Bose–Hubbard model on the comb at filling 2

Each site of the infinite comb (a backbone of A sites, each with one B site hanging from it) holds any number of bosons, n = b†b. An A site (1/2 of all) has 2 backbone bonds and 1 tooth bond, and a B site has 1 tooth bond.
H = −Σ_backbone K_ij − Σ_tooth K_ij + Σ u_i, with K_ij = b_i†b_j + h.c. and u = 4n(n − 1).
Bound e, the lowest energy per site at mean density ⟨n⟩ = 2.

Bounds and percentage ranges are rounded outwards (lower ends down, upper ends up). Gaps and other percentages come from the printed numbers.

Anderson's bound writes H as a sum of overlapping cluster Hamiltonians h, each at least its lowest level. A chemical potential handles the density: replacing u by v = u − 11.7n shifts e by −23.4. Each h conserves N = Σ n, so small N can be diagonalized (levels at or near the minimum are rounded down, to certified floors). For the tail of large N, h is bounded by a sum of one-site floors, since ±K_ij ≤ n_i + n_j.
A backbone bond has h = −K₁₂ + (1/3)(v₁ + v₂). On |2, 2⟩, |3, 1⟩, |4, 0⟩ (symmetrized) it is [−154/15, −2√3, 0; −2√3, −7.6, −2; 0, −2, 0.4]. For N = 0…6 the lowest levels are 0, −4.9, −8.87, −11.422, −12.7455, −12.725, −11.41. For whole n the floor is (4/3)n² − (187/30)n ≥ 3n − 15.7 on each end, so h ≥ 3N − 31.4, which is at least −10.4 from N = 7 on.
A tooth bond, from A to B, has h = −K₁₂ + (1/3)v₁ + v₂. For N = 0…5 the lowest levels are 0, −11.826, −17.01, −20.697, −22.2739, −21.677. For whole n the floor is (4/3)n² − (187/30)n ≥ 3n − 15.7 on A and 4n² − 16.7n ≥ 3n − 23.4 on B, so h ≥ 3N − 39.1, which is at least −21.1 from N = 6 on.
So e ≥ 23.4 + 1/2 × (−12.7455) + 1/2 × (−22.2739) ≥ 5.890.

For the star of bonds around an A site, let h be 0.78u − 8.55n at the centre, plus the mean of 0.22u − 2.44n − K over its 2 backbone neighbours, plus u − 10.99n − K for its tooth neighbour. For N = 0…13 the lowest levels are 0, −11.353, −20.148, −24.597, −27.048, −28.721, −30.02, −30.847, −31.283, −31.2928, −30.906, −30.112, −28.92, −27.332. For whole n the floor is 3.12n² − 13.67n ≥ 2n − 18.93 on the centre, 0.44n² − 2.16n ≥ 2n − 9.8 on each of 2 tips and 4n² − 15.99n ≥ 2n − 19.98 on one tip, so h ≥ 2N − 58.51, which is at least −30.51 from N = 14 on. The stars add up to H with u replaced by u − 10.99n, so e ≥ 21.98 + 1/2 × (−31.2928) ≥ 6.333.

Trial states bound e from above. The best Gutzwiller product of one-site states that was found has probabilities P(0), P(1), … ≈ 0.006, 0.186, 0.575, 0.215, 0.018, <0.001, … with |⟨b⟩| = 1.23 on A, and 0.001, 0.142, 0.771, 0.085, 0.001, <0.001, … with |⟨b⟩| = 0.94 on B. From its unrounded amplitudes, on-site energy 9.471 and hopping −2.69 give e ≤ 6.781. Products of clusters of 2 sites, holding all the tooth bonds, give 6.652. Matrix-product states of bond dimension 2, 4, 8 and 12 give 6.573, 6.516, 6.509 and 6.509.

In the table, a cluster's bonds first have equal weights within a class, each with its share of its ends. Then each u, n and bond gets its own weight. The chemical potential is optimized for every entry. Sectors up to the listed N (lower for a row's smaller clusters) are certified one by one, on symmetric states, which hold the lowest level by Perron–Frobenius. A double star is a bond and every bond that touches it. Gaps from the reweighted bounds to 6.509 are relative to T = 2.80, the size of the hopping energy in the matrix-product state.
clusters | sites | N ≤ | states in the largest sector | e ≥ (equal) | e ≥ (reweighted) | gap | seconds
bonds | 2, 2 | 24 | 25 | 5.890 | 5.943 | 20% | 0.4
stars | 4 | 14 | 372 | 6.320 | 6.338 | 6.1% | 0.6
sections 2 sites long | 4 | 14 | 344 | 6.226 | 6.226 | 10% | 0.2
sections 3 sites long | 6 | 21 | 33176 | 6.362 | 6.382 | 4.5% | 11
double stars | 6, 4 | 21 | 32890 | 6.360 | 6.417 | 3.3% | 10

Once averaged over the lattice's symmetries, a state has the same ⟨n⟩, ⟨u⟩ and ⟨K⟩ throughout each class, and reweighting exploits that. The optimum of the equally weighted double stars has these uncertified averages (leaving out a cluster whose bonds' best weights are nearly 0, where any missing share lies):
part | averages | its best share of the class's u or K
α: 2 A sites of degree 3 | ⟨n⟩ = 2.06, ⟨u⟩ = 10.38 | 0.90
β: 2 A sites of degree 1 | ⟨n⟩ = 1.98, ⟨u⟩ = 9.11 | 0.09
γ: 2 B sites of degree 1 | ⟨n⟩ = 1.96, ⟨u⟩ = 8.36 | 1.00
1 backbone bond α–α | ⟨K⟩ = 2.77 | 0.54
2 backbone bonds α–β | ⟨K⟩ = 3.07 | 0.45
2 tooth bonds α–γ | ⟨K⟩ = 2.71 | 1.00
After reweighting, ⟨u⟩ = 10.28 on A sites, ⟨u⟩ = 8.27 on B sites, ⟨K⟩ = 3.07 on backbone bonds and ⟨K⟩ = 2.64 on tooth bonds. Leaving the weights of n, of u or of the bonds unoptimized gives 6.377, 6.372 or 6.373. With all weights free, also making equivalent sites agree on every P(n) up to n = 5 gives 6.418. Thus 6.418 ≤ e ≤ 6.509, and the Gutzwiller bound is too high by 9.7% to 13% of T.

With the hopping scaled by s, using reweighted stars:
s | e ≥ | Gutzwiller e ≤ | its largest |⟨b⟩|
1/4 | 7.895 | 8.000 | 0
1/2 | 7.558 | 7.869 | 0.94
3/4 | 7.015 | 7.402 | 1.15
5/4 | 5.577 | 6.070 | 1.29
3/2 | 4.760 | 5.300 | 1.32
2 | 3.015 | 3.638 | 1.37
As e is concave in s, the true hopping energy at s = 1 is at least (3.015 − 6.509)/1 = −3.494 and at most (6.509 − 7.558)/0.5 = −2.098.